Anisotropic two-photon Rabi model: bounds on ⟨a†a⟩

A doublet (σz = ±1, σ₊ = σ₋† = |↑⟩⟨↓|) couples to an untruncated oscillator a. In units of a's quantum,
H = a†a + σz + 0.25(a²σ₊ + a†²σ₋) + 0.6(a†²σ₊ + a²σ₋).
Enclose ⟨a†a⟩ in the lowest of the states that H connects to |0,↓⟩ (no quanta).

Bounds are rounded outwards (lower ones down, upper ones up), and pivots are rounded down. Widths come from the printed numbers.

a²σ₊ annihilates |0,↓⟩, and a†²σ₊ and a†²σ₋ alternately generate |0,↓⟩, |2,↑⟩, |4,↓⟩, |6,↑⟩, |8,↓⟩, …. In this chain d(n) = ⟨n|H|n⟩ and β(n) = ⟨n−1|H|n⟩², counting sites from 0.
|4j,↓⟩: d(2j) = 4j − 1, β(2j) = 0.0625(4j)(4j−1).
|4j+2,↑⟩: d(2j+1) = (4j+2) + 1 = 4j + 3, β(2j+1) = 0.36(4j+2)(4j+1).
Thus d = −1, 3, 3, 7, 7, 11, 11, 15, … and β = 0, 0.72, 0.75, 10.8, 3.5, 32.4, 8.25, 65.52, ….

The lowest state is a trial state for H + εa†a, whose lowest level therefore obeys E(ε) ≤ E(0) + ε⟨a†a⟩. So E(0) is needed from above, and E(±ε) from below. The state ψ = (200, −43, 14, −6, 2, −1) has Σψ² = 42086 and Σdψ² = −40000 + 5547 + 588 + 252 + 28 + 11 = −33574, and the links subtract 2(8600√0.72 + 602√0.75 + 84√10.8 + 12√3.5 + 2√32.4) ≥ 16257.1, so ⟨H⟩ ≤ (−33574 − 16257.1)/42086 ≤ −1.184. Its own value of a†a, (3698 + 784 + 216 + 32 + 10)/42086 ≈ 0.113, is no bound.

For ε = 0.05, d(2j) = 4.2j − 1 and d(2j+1) = 4.2j + 3.1. For any weight q > 0, a link can lower the energy by at most qψ(n)² + (β/q)ψ(n−1)², by a completed square. So H ≥ diag R, with R(n) = d(n) − q(n) − β(n+1)/q(n+1) and q(0) = 0. The weights q(2j) = 0.25(4j) and q(2j+1) = 0.64(4j+2) give
R(2j) = 4.2j − 1 − 0.25(4j) − 0.5625(4j+1) = 0.95j − 1.5625,
R(2j+1) = 4.2j + 3.1 − 0.64(4j+2) − 0.25(4j+3) = 0.64j + 1.07.
Beyond site 5, R(n) ≥ R(6) = 1.2875 ≥ x = −1.1789, so there the pivots of H − x, eliminated inwards by p(n) = d(n) − x − β(n+1)/p(n+1), are at least q(n). From q(6) = 3, rounding down:
p(5): 12.6789 − 8.25/3 → 9.9289
p(4): 8.5789 − 32.4/9.9289 → 5.3156
p(3): 8.4789 − 3.5/5.3156 → 7.8204
p(2): 4.3789 − 10.8/7.8204 → 2.9978
p(1): 4.2789 − 0.75/2.9978 → 4.0287
p(0): 0.1789 − 0.72/4.0287 → 0.0001
All are positive, so E(0.05) ≥ −1.1789.

For ε = −0.05, d(2j) = 3.8j − 1 and d(2j+1) = 3.8j + 2.9. The same q gives R(2j) = 0.55j − 1.5625 and R(2j+1) = 0.24j + 0.87. Beyond site 5, R(n) ≥ R(6) = 0.0875 ≥ x = −1.1904, and from q(6) = 3:
p(5): 11.6904 − 8.25/3 → 8.9404
p(4): 7.7904 − 32.4/8.9404 → 4.1664
p(3): 7.8904 − 3.5/4.1664 → 7.0503
p(2): 3.9904 − 10.8/7.0503 → 2.4585
p(1): 4.0904 − 0.75/2.4585 → 3.7853
p(0): 0.1904 − 0.72/3.7853 → 0.0001
So E(−0.05) ≥ −1.1904.

Hence ⟨a†a⟩ ≥ (−1.1789 + 1.184)/0.05 = 0.102 and ⟨a†a⟩ ≤ (−1.184 + 1.1904)/0.05 = 0.128. With more digits in the energies, and ⟨a†a⟩ ≈ 0.113 as the scale:
last site kept | ε | lower | upper | width/⟨a†a⟩
2 | ±0.1 | −0.02 | 0.40 | 3.7
2 | ±0.01 | −1.53 | 1.89 | 30
2 | ±0.001 | −16.9 | 17.2 | 302
5 | ±0.1 | 0.102 | 0.132 | 0.27
5 | ±0.01 | 0.104 | 0.125 | 0.19
5 | ±0.001 | 0.02 | 0.21 | 1.7
14 | ±0.1 | 0.103 | 0.129 | 0.23
14 | ±0.01 | 0.1122 | 0.1147 | 0.022
14 | ±0.001 | 0.11334 | 0.11360 | 0.0023

The curvature −E″(0) ≈ 0.24 adds about 0.24|ε| to the width at small ε, while errors in the energies are divided by |ε|. From the row with last site 14 and ε = ±0.001, 0.11334 ≤ ⟨a†a⟩ ≤ 0.11360.